Ranking six arrangements of LiHe₂H⁶⁺ at R = 2 bohr

Two electrons move in the continuum around fixed charges Z = 3, 2, 2 and 1. In atomic units Ĥ is the sum of h = −∇²/2 − ΣZ/r for each electron and the Coulomb energies among the electrons and among the centres. With R = 2, the shapes are:
(a) He(1), He(2), Li and H lie on a line in that order, with spacing R (C∞v)
(b) He(1), Li, H and He(2) lie on a line in that order, with spacing R (C∞v)
(c) He(1), Li, He(2) and H lie on a line in that order, with spacing R (C∞v)
(d) Li, H, He(1) and He(2) lie on a line in that order, with spacing R (C∞v)
(e) Li, He(1), H and He(2) lie on a line in that order, with spacing R (C∞v)
(f) Li, He(1), He(2) and H lie on a line in that order, with spacing R (C∞v)
How are their lowest singlets and triplets ordered?

Bounds are rounded outwards (lower ones down, upper ones up). Widths come from the printed bounds.

Each shape's own Coulomb energy, and certified bounds on its lowest one-electron levels, are:

shape | centres' energy | lower bounds on the levels of h
(a) | 3/2 + 4/2 + 6/2 + 2/4 + 6/4 + 2/6 ≈ 8.833 | 1σ −6.510, 2σ −4.753, 3σ −3.910
(b) | 2/2 + 3/2 + 6/2 + 2/4 + 6/4 + 4/6 ≈ 8.167 | 1σ −6.505, 2σ −4.141, 3σ −3.664
(c) | 2/2 + 2·6/2 + 3/4 + 4/4 + 2/6 ≈ 9.083 | 1σ −6.763, 2σ −4.529, 3σ −4.226
(d) | 2/2 + 3/2 + 4/2 + 2/4 + 6/4 + 6/6 = 7.5 | 1σ −5.848, 2σ −4.303, 3σ −3.717
(e) | 2·2/2 + 6/2 + 3/4 + 4/4 + 6/6 = 7.75 | 1σ −6.103, 2σ −4.489, 3σ −3.559
(f) | 2/2 + 4/2 + 6/2 + 2/4 + 6/4 + 3/6 = 8.5 | 1σ −6.187, 2σ −4.761, 3σ −4.192

The electrons' repulsion is positive, so filling those levels gives a lower bound, called bare. Bazley's bound restores part of the repulsion, by the Cauchy–Schwarz inequality 1/r₁₂ ≥ (Q r₁₂ Q)⁻¹ on a set Q of orbital pairs. Correlated Gaussians give the upper bound. If that lies below Bazley's bound ρ on the next level of the same symmetry (or a later one, if several are treated together), their residual, weighted by the inverse kinetic energy, gives a third lower bound (Temple and Lehmann). The lowest singlet has no node and so is totally symmetric, while for other spins the lower bounds are taken over every symmetry and Gaussians are tried in the likeliest. The leading configurations' weights are uncertified. Energies below include the centres' own, unrounded. Each enclosure's width is divided by the difference between the table's highest and lowest upper bounds, and braces group overlapping enclosures.

singlet | lowest found | bare | Bazley | best enclosure | width
(a) | ¹Σ⁺ (1σ)² 92% | −4.187 | −2.637 | [−2.4993915, −2.4992995] | 0.010%
(b) | ¹Σ⁺ (1σ)² 96% | −4.844 | −3.301 | [−3.1307971, −3.1307759] | 0.0024%
(c) | ¹Σ⁺ (1σ)² 95% | −4.443 | −2.879 | [−2.7235901, −2.7235388] | 0.0058%
(d) | ¹Σ⁺ (1σ)² 94% | −4.196 | −2.648 | [−2.471716, −2.471047] | 0.075%
(e) | ¹Σ⁺ (1σ)² 87% | −4.456 | −2.934 | [−2.7895434, −2.7894694] | 0.0083%
(f) | ¹Σ⁺ (1σ)² 77% | −3.874 | −2.370 | [−2.242558, −2.242249] | 0.035%

So (b) < (e) < (c) < (a) < (d) < (f), with (b) the lowest of these by at least 0.3412325. Of 15 comparisons with the upper bounds, the bare bounds settle 0, Bazley's 13 and the best 15. Without the centres' energy the order is (c) < (a) < (b) < (f) < (e) < (d).

triplet | lowest found | bare | Bazley | best enclosure | width
(a) | ³Σ⁺ 1σ 2σ 98% | −2.430 | −1.940 | [−1.929815, −1.929607] | 0.029%
(b) | ³Σ⁺ 1σ 2σ 99% | −2.480 | −1.951 | [−1.933140, −1.932747] | 0.055%
(c) | ³Σ⁺ 1σ 2σ 99% | −2.209 | −1.688 | [−1.667960, −1.667482] | 0.066%
(d) | ³Σ⁺ 1σ 2σ over 99% | −2.651 | −2.408 | [−2.387609, −2.387442] | 0.023%
(e) | ³Σ⁺ 1σ 2σ 99% | −2.842 | −2.336 | [−2.322468, −2.322360] | 0.015%
(f) | ³Σ⁺ 1σ 2σ 95% | −2.448 | −1.987 | [−1.975958, −1.975583] | 0.052%

So (d) < (e) < (f) < (b) < (a) < (c), with (d) the lowest of these by at least 0.064974. Of 15 comparisons with the upper bounds, the bare bounds settle 2, Bazley's 14 and the best 15. Without the centres' energy the order is (a) < (c) < (f) < (b) < (e) < (d).